Ranking 4 shapes of H₆⁵⁺

Shape I: Sites 1–6 are fixed in the xy plane at (0,0), (1,1), (2,2), (4,2), (6,2) and (8,2), with x in units of 0.45 and y in units of 0.45√3.
Shape II: Sites 1–6 are fixed in the xy plane at (0,1), (2,1), (3,0), (3,2), (4,3) and (5,2), with x in units of 0.45 and y in units of 0.45√3.
Shape III: Sites 1–6 are fixed in the xy plane at (0,0), (1,1), (2,0), (2,2), (4,2) and (6,2), with x in units of 0.45 and y in units of 0.45√3.
Shape IV: Sites 1–6 are fixed in the xy plane at (0,1), (2,1), (3,0), (5,0), (6,1) and (8,1), with x in units of 0.45 and y in units of 0.45√3.
Each site holds a proton. An electron in ℝ³ has H = −½Δ − Σ Zᵢ/rᵢ in atomic units, Zᵢ being the 6 charges and rᵢ its distances to them. How do I, II, III and IV rank by the ground energy E, and by E + U with the nuclear repulsion U?

Bounds are rounded outwards (lower ones down, upper ones up). Differences and the percentage come from the printed bounds.

First, each one's point group, its repulsion, and the upper bound from an atomic orbital exp(−Zᵢrᵢ) on the best site:
I (Cs): U = 5/0.9 + 1/√2.43 + 3/1.8 + 2/√5.67 + 1/2.7 + 1/√9.72 + 1/√10.53 + 1/√15.39 is in [9.9578, 9.9579]. Site 4 feels the potential 2/0.9 + 1/1.56 + 1/1.8 + 1/2.38 ≈ 3.84, and gives E ≤ −3.51.
II (Cs): U = 6/0.9 + 4/√2.43 + 2/1.8 + 3/√5.67 is in [11.6036, 11.6037]. Site 4 feels the potential 3/0.9 + 2/1.56 ≈ 4.62, and gives E ≤ −3.92.
III (Cs): U = 6/0.9 + 2/√2.43 + 3/1.8 + 3/√5.67 + 1/√9.72 is in [11.1969, 11.1970]. Site 2 feels the potential 3/0.9 + 1/1.56 + 1/2.38 ≈ 4.39, and gives E ≤ −3.76.
IV (C₂v): U = 5/0.9 + 4/√2.43 + 1/1.8 + 2/√5.67 + 2/2.7 + 1/3.6 is in [10.5355, 10.5356]. Site 3 feels the potential 2/0.9 + 2/1.56 + 1/2.38 ≈ 3.92, and gives E ≤ −3.56.

By Lieb's monotonicity theorem, E can't fall if none of the 15 distances shrinks.
E(III) ≤ E(I): sending III's sites 1–6 to I's 1, 3, 2, 4, 5, 6 stretches R₁₂ from 0.9 to 1.8, R₁₄ from 1.8 to 2.38, R₁₅ from 2.38 to 3.12, R₁₆ from 3.12 to 3.92, R₂₅ from 1.56 to 1.8, R₂₆ from 2.38 to 2.7 and 2 more.
E(IV) ≤ E(I): going from one to the other stretches R₁₃ from 1.56 to 1.8, R₁₅ from 2.7 to 3.12, R₁₆ from 3.6 to 3.92, R₂₅ from 1.8 to 2.38, R₂₆ from 2.7 to 3.24, R₃₅ from 1.56 to 1.8 and 2 more.

Write E = −k²/2. Relative to −½Δ + k²/2, each k/rᵢ has the eigenvalue 1/n on the nth shell of Sturmians (hydrogen orbitals with exponent k) about its site. Raising these to 1/(N+1) past shell N can only strengthen the attraction, and dropping them only weaken it, so finite matrices enclose E (Birman–Schwinger). The table has these enclosures, and how many of the 6 pairs they order.
N | I | II | III | IV | by E | by E+U | time
2 | [−4.80, −2.92] | [−5.18, −3.59] | [−5.11, −3.44] | [−4.93, −3.19] | 0 | 0 | 40 ms
4 | [−4.23, −3.86] | [−4.83, −4.67] | [−4.67, −4.41] | [−4.45, −4.17] | 3 | 4 | 60 ms
6 | [−4.167, −4.096] | [−4.806, −4.775] | [−4.624, −4.575] | [−4.409, −4.357] | 6 | 6 | 0.2 s
8 | [−4.157, −4.132] | [−4.801, −4.789] | [−4.617, −4.600] | [−4.401, −4.383] | 6 | 6 | 0.7 s
10 | [−4.153, −4.141] | [−4.7991, −4.7931] | [−4.6144, −4.6065] | [−4.3982, −4.3897] | 6 | 6 | 2.6 s

With the best bounds above, the differences in E are III − II in [0.178, 0.193], IV − III in [0.208, 0.225] and I − IV in [0.236, 0.258]. So II < III < IV < I. The widest enclosure is 1.9% of the least difference between II and I, 0.6401. The differences in E + U are IV − I in [0.320, 0.342], III − IV in [0.436, 0.454] and II − III in [0.214, 0.229]. So I < IV < III < II.